Temple and Schur bounds for Fe₃Cu as a butterfly

Sites 1, 2, 4 are Fe³⁺ (s = 5/2); site 3 is Cu²⁺ (s = 1/2). H = Σ J Sᵢ·Sⱼ over 5 bonds (model values, cm⁻¹):
J = 40 on 2–3
J = 30 on 1–3
J = 12 on 2–4
J = 11 on 1–4
J = 10 on 1–2
Bound E(S), the lowest energy of total spin S, and find the ground state's spin.

Bounds are rounded outwards (lower ones down, upper ones up), and the squared elements w and the terms of Schur's sum are rounded up. Errors and differences come from the printed numbers.

With S(…) summing spins, H is H₀ = 10 S₁·S₂ + 30 S(1,2)·S₃ + 11 S(1,2,3)·S₄ plus V = 10 S₂·S₃ + S₂·S₄ − 11 S₃·S₄. If S(1,2) and S(1,2,3) have spins a and b, H₀ has Kambe's levels ε = −10 a(a+1) + 9.5 b(b+1) + 5.5 S(S+1) − 146.875. Piece by piece,
  S₂·S(3,4) ≥ −(5/2)×(3 + 1) = −10
  9 S₂·S₃ ≥ −9×(1/2)×(5/2 + 1) = −15.75
  −11 S₃·S₄ ≥ −11×(1/2)×(5/2) = −13.75
Pairs in several pieces get their full J: 9 + 1 = 10 on 2–3. So V ≥ −10 − 15.75 − 13.75 = −39.5.

By Weyl, a sector's nth level is at least its nth ε − 39.5; ρ is this bound for n = 2. Its first Kambe state has ⟨H⟩ = η ≥ E, where each bond of V adds J × projection factors × the dot product of the groups it joins. V's squared elements w to other states follow from 6j symbols, and only nonzero ones are listed. Temple gives E ≥ η − Σw/(ρ − η) if η < ρ. The Schur complement gives E ≥ L if L < ρ and Σ w/(ε − 39.5 − L) ≤ η − L.

S = 1, 6 multiplets: (a, b) = (4, 7/2) at ε = −186.25, (3, 5/2) at −172.75, (2, 3/2) at −160.25, (1, 3/2) at −120.25, …
  η = −186.25 + 10×(1/2)×(−5/2) + 1×(5/9)×(−45/4) − 11×(−1/9)×(−45/4) = −218.75, and ρ = −212.25.
  To (3, 5/2) at −172.75: w < 2.041
  To (3, 7/2) at −106.25: w = (7×10 − 5×1)²×5/196 < 107.8
  Temple: E ≥ −218.75 − 109.841/6.5 ≥ −235.65, worse than Weyl's −225.75.
  Schur: L = −220.45 works, as 2.041/8.2 + 107.8/74.7 ≤ 0.249 + 1.444 = 1.693 ≤ 1.7.

S = 2, 10 multiplets: (a, b) = (5, 9/2) at ε = −178.75, (4, 7/2) at −164.25, (3, 5/2) at −150.75, (2, 3/2) at −138.25, …
  η = −178.75 + 10×(1/2)×(−3) + 1×(6/11)×(−55/4) − 11×(−1/11)×(−55/4) = −215, and ρ = −203.75.
  To (4, 7/2) at −164.25: w < 1.698
  To (4, 9/2) at −78.75: w = (9×10 − 5×1)²×11/1296 < 61.33
  Temple: E ≥ −215 − 63.028/11.25 ≥ −220.61, worse than Weyl's −218.25.
  Schur: L = −215.78 works, as 1.698/12.03 + 61.33/97.53 ≤ 0.142 + 0.629 = 0.771 ≤ 0.78.

S = 0, 2 multiplets: (a, b) = (3, 5/2) at ε = −183.75, (2, 5/2) at −123.75.
  η = −183.75 + 10×(1/2)×(−2) + 1×(4/7)×(−35/4) − 11×(−1/7)×(−35/4) = −212.5, and ρ = −163.25.
  To (2, 5/2) at −123.75: w = (10 − 1)²×27/16 < 136.7
  Temple: E ≥ −212.5 − 136.7/49.25 ≥ −215.28.
  Schur: L = −215.14 works, as 136.7/51.89 ≤ 2.635 ≤ 2.64.

Diagonalization certifies −219.772 ≤ E(1) ≤ −219.771. Errors from that upper end, relative to η − E ≈ −218.75 + 219.771 = 1.021, with Schur and Ritz keeping the lowest Kambe states exactly:
  Weyl: ≥ −225.75 (586%)
  Temple: ≥ −235.65 (1555%)
  1 state: ≥ −220.45 (67%), ≤ −218.75 (100%)
  2 states: ≥ −220.53 (74%), ≤ −218.85 (90%)
  3 states: ≥ −220.53 (74%), ≤ −218.85 (90%)
  5 states: ≥ −220.52 (73%), ≤ −218.86 (89%)
Schur's bound holds at every size, but need not rise with it.
Second-order perturbation theory, −218.75 − 2.041/13.5 − 107.8/80 ≈ −220.25, is too low by 47% of η − E.

For other spins Weyl gives E(3) ≥ −185.25 from (5, 9/2), E(4) ≥ −141.25 from (5, 9/2), E(5) ≥ −86.25 from (5, 9/2), and no less for the rest. So S = 1 is lowest, by between −215.78 + 219.771 = 3.991 and −215 + 219.772 = 4.772 cm⁻¹.